An electron in an orthorhombic nanocrystal with 10 facets

In nm, the crystal is cut out by z ≤ 3, x + y ≤ 5 and y + z ≤ 5, with their images under all sign changes. Bound the lowest eigenvalue λ of the continuum −∇² with hard walls, and the confinement energy 38.1λ/m meV for an effective mass of m = 0.067 electron masses.

Bounds are rounded outwards (lower ones down, upper ones up). Gaps, percentages and energies in meV come from the printed bounds.

facet | copies | corners | area | distance from (0, 0, 0) | copies×area/distance
z = 3 | 2 | (−3, −2, 3), (3, −2, 3), (5, 0, 3), (3, 2, 3), (−3, 2, 3), (−5, 0, 3) | 32 | 3 | 64/3
x + y = 5 | 4 | (5, 0, −3), (3, 2, −3), (0, 5, 0), (3, 2, 3), (5, 0, 3) | 21√2 | 5√2/2 | 168/5
y + z = 5 | 4 | (−3, 2, 3), (3, 2, 3), (0, 5, 0) | 9√2 | 5√2/2 | 72/5

The volume is 64 + 140 + 60 = 264, and a ball of that volume has a lower level (Faber–Krahn), so λ ≥ 0.6231. A trial state that is constant on scaled copies of the surface gives λ ≤ π²Σ(area/distance)/(3×volume) ≈ π²×69.333/(3×264.00), at most 0.8641.

The section at height z or −z has the area S = 50 − 2z² for 0 ≤ z ≤ 3. By Faber–Krahn in the plane it costs at least V = (2.4048255…)²π/S, so the lowest level of −f″ + Vf is a lower bound. With each slab's least V, integrate −f″ + Vf = 0.652f downwards from f(3) = 0:

down to z | largest S | V ≥ | −f′/f
2.8 | 34.32 | 0.529 | 4.99
2.6 | 36.48 | 0.498 | 2.48
2.4 | 38.48 | 0.472 | 1.63
2.2 | 40.32 | 0.450 | 1.20
2 | 42.00 | 0.432 | 0.931
1.8 | 43.52 | 0.417 | 0.745
1.6 | 44.88 | 0.404 | 0.605
1.4 | 46.08 | 0.394 | 0.493
1.2 | 47.12 | 0.385 | 0.400
1 | 48.00 | 0.378 | 0.319
0.8 | 48.72 | 0.372 | 0.247
0.6 | 49.28 | 0.368 | 0.181
0.4 | 49.68 | 0.365 | 0.119
0.2 | 49.92 | 0.363 | 0.060
0 | 50.00 | 0.363 | 0.0018

With no node and f still growing at the middle, λ ≥ 0.652. Among states even under x → −x, y → −y and z → −z, Liu's Crouzeix–Raviart bound (9723 faces) puts the first two levels above 0.662 and 1.71. Given the second, Lehmann–Goerisch turns each Ritz upper bound into a lower one, here with polynomials on 57 tetrahedra:

degree | functions | lower | upper | gap/upper | time
2 | 80 | 0.692 | 0.706 | 2.0% | 20 ms
3 | 264 | 0.69759 | 0.69820 | 0.087% | 40 ms
4 | 620 | 0.697817 | 0.697915 | 0.014% | 0.1 s
6 | 2076 | 0.697859 | 0.697873 | 0.0020% | 0.5 s

With 0.697859 ≤ λ ≤ 0.697873, the energy is 396.842 to 396.851 meV, of which Faber–Krahn proves 89% and the slices 93%. The lowest level that is odd under x → −x lies in [1.26802, 1.26817], by the same method, so it is 324.21 to 324.32 meV higher. The lowest level that is odd under y → −y lies in [1.39373, 1.39411], by the same method, so it is 395.70 to 395.93 meV higher. The lowest level that is odd under z → −z lies in [1.56121, 1.56176], by the same method, so it is 490.94 to 491.27 meV higher.